17 free fermions in a floor plan of seven rectangles

· · A ·
B C D E
F · G ·

The lettered columns are 3, 1, 1 and 3 wide, and the rows, from the top, 3, 1 and 1 high. Spinless fermions fill the lowest 17 levels λₙ of the continuum −∇² in their union, which has hard walls. Bound each level and the total energy. How evenly do they spread?

Bounds are rounded outwards (lower ones down, upper ones up). Gaps and percentages come from the printed bounds.

With area 15, the Li–Yau bound on the sum is 2π×17²/15 ≥ 121.0. Cutting the region into rectangles, and freeing each side that isn't entirely wall, lowers every level. A rectangle's levels are π² times the sum of (half-waves/length)² along x and y:

piece | size | hard on | levels/π²
A | 1×3 | left, right, top | 1 + (1/6)² = 37/36; 1 + (1/2)² = 5/4; 1 + (5/6)² = 61/36; too high: 1 + (7/6)² = 85/36
BF | 3×2 | left, bottom, top | (1/6)² + (1/2)² = 5/18; (1/2)² + (1/2)² = 1/2; (5/6)² + (1/2)² = 17/18; (1/6)² + 1 = 37/36; (1/2)² + 1 = 5/4; (7/6)² + (1/2)² = 29/18; (5/6)² + 1 = 61/36; too high: (1/6)² + (3/2)² = 41/18
C | 1×1 | bottom, top | 0 + 1 = 1; too high: 1 + 1 = 2
D | 1×1 | no side | 0 + 0 = 0; 0 + 1 = 1; 1 + 0 = 1; too high: 1 + 1 = 2
E | 3×1 | right, bottom, top | (1/6)² + 1 = 37/36; (1/2)² + 1 = 5/4; (5/6)² + 1 = 61/36; too high: (7/6)² + 1 = 85/36
G | 1×1 | left, right, bottom | 1 + (1/2)² = 5/4; too high: 1 + (3/2)² = 13/4

Hard partitions raise every level:

piece | size | levels/π²
ADG | 1×5 | 1 + (1/5)² = 26/25; 1 + (2/5)² = 29/25; 1 + (3/5)² = 34/25; 1 + (4/5)² = 41/25; 1 + 1 = 2; too high: 1 + (6/5)² = 61/25
BF | 3×2 | (1/3)² + (1/2)² = 13/36; (2/3)² + (1/2)² = 25/36; (1/3)² + 1 = 10/9; 1 + (1/2)² = 5/4; (2/3)² + 1 = 13/9; 1 + 1 = 2; (4/3)² + (1/2)² = 73/36; (1/3)² + (3/2)² = 85/36; too high: (2/3)² + (3/2)² = 97/36
C | 1×1 | 1 + 1 = 2; too high: 1 + 2² = 5
E | 3×1 | (1/3)² + 1 = 10/9; (2/3)² + 1 = 13/9; 1 + 1 = 2; too high: (4/3)² + 1 = 25/9

Crouzeix–Raviart levels μₙ on triangles of diameter at most h give 1/λₙ ≤ 1/μₙ + (0.1893h)² (Liu). This proves λ₂₀ ≥ 24.5, which lets the Lehmann–Goerisch method turn 19 piecewise polynomial Ritz functions into lower bounds. Level by level, there are four lower bounds and two upper ones:

n | ≥ cut | ≥ enclosing 8×5 box | ≥ Liu | ≥ Lehmann | ≤ Ritz | ≤ partitioned
1 | 0 | 0.54 | 3.48 | 3.4975 | 3.4977 | 3.57
2 | 2.74 | 1.01 | 6.31 | 6.4386 | 6.4387 | 6.86
3 | 4.93 | 1.73 | 6.52 | 6.6275 | 6.6276 | 10.27
4 | 9.32 | 1.78 | 10.25 | 10.3827 | 10.3828 | 10.97
5 | 9.86 | 2.19 | 10.59 | 10.7070 | 10.7071 | 10.97
6 | 9.86 | 2.86 | 10.76 | 10.8758 | 10.8759 | 11.45
7 | 9.86 | 2.96 | 11.14 | 11.2744 | 11.2745 | 12.34
8 | 10.14 | 3.70 | 12.65 | 12.8365 | 12.8367 | 13.43
9 | 10.14 | 4.04 | 12.83 | 13.0361 | 13.0362 | 14.26
10 | 10.14 | 4.16 | 13.44 | 13.6071 | 13.6072 | 14.26
11 | 12.33 | 4.25 | 14.28 | 14.4723 | 14.4724 | 16.19
12 | 12.33 | 4.94 | 15.24 | 15.4857 | 15.4859 | 19.74
13 | 12.33 | 5.43 | 16.69 | 16.9913 | 16.9918 | 19.74
14 | 12.33 | 5.94 | 17.80 | 18.0627 | 18.0633 | 19.74
15 | 15.90 | 6.02 | 19.43 | 19.7381 | 19.7395 | 19.74
16 | 16.72 | 6.47 | 19.49 | 19.8221 | 19.8237 | 20.02
17 | 16.72 | 6.93 | 21.51 | 21.9613 | 21.9651 | 23.31

Below, bracketing sums the cut and partitioned columns, and the finer Liu row and the last row sum theirs. The other rows are separate runs. Rows with a polynomial degree use Lehmann–Goerisch and Ritz, on meshes that are plain or graded towards the re-entrant corners. Liu's totals are compared with the last upper bound.

method | size | total ≥ | total ≤ | gap/upper | time
bracketing | 6 and 4 pieces | 175 | 247 | 29% | –
Liu, h = 0.53 | 470 edges | 184.9 | – | 18% | 50 ms
Liu, h = 0.13 | 7928 edges | 222.4 | – | 1.5% | 0.9 s
degree 2 | 135 functions | no bound, as Ritz value 19 is 26.96 | 243.4 | – | 8 ms
degree 3 | 328 functions | 218.7 | 227.4 | 3.8% | 30 ms
degree 3, graded | 874 functions | 223.2 | 226.5 | 1.5% | 60 ms
degree 5, graded | 4066 functions | 225.8167 | 225.8261 | 0.0042% | 0.3 s

A uniform gas would have 1.13 particles per unit area. The trial determinant has these densities, uncertified and rounded one by one:

   ·    · 0.98    ·
1.24 1.18 1.59 1.08
1.16    · 0.84    ·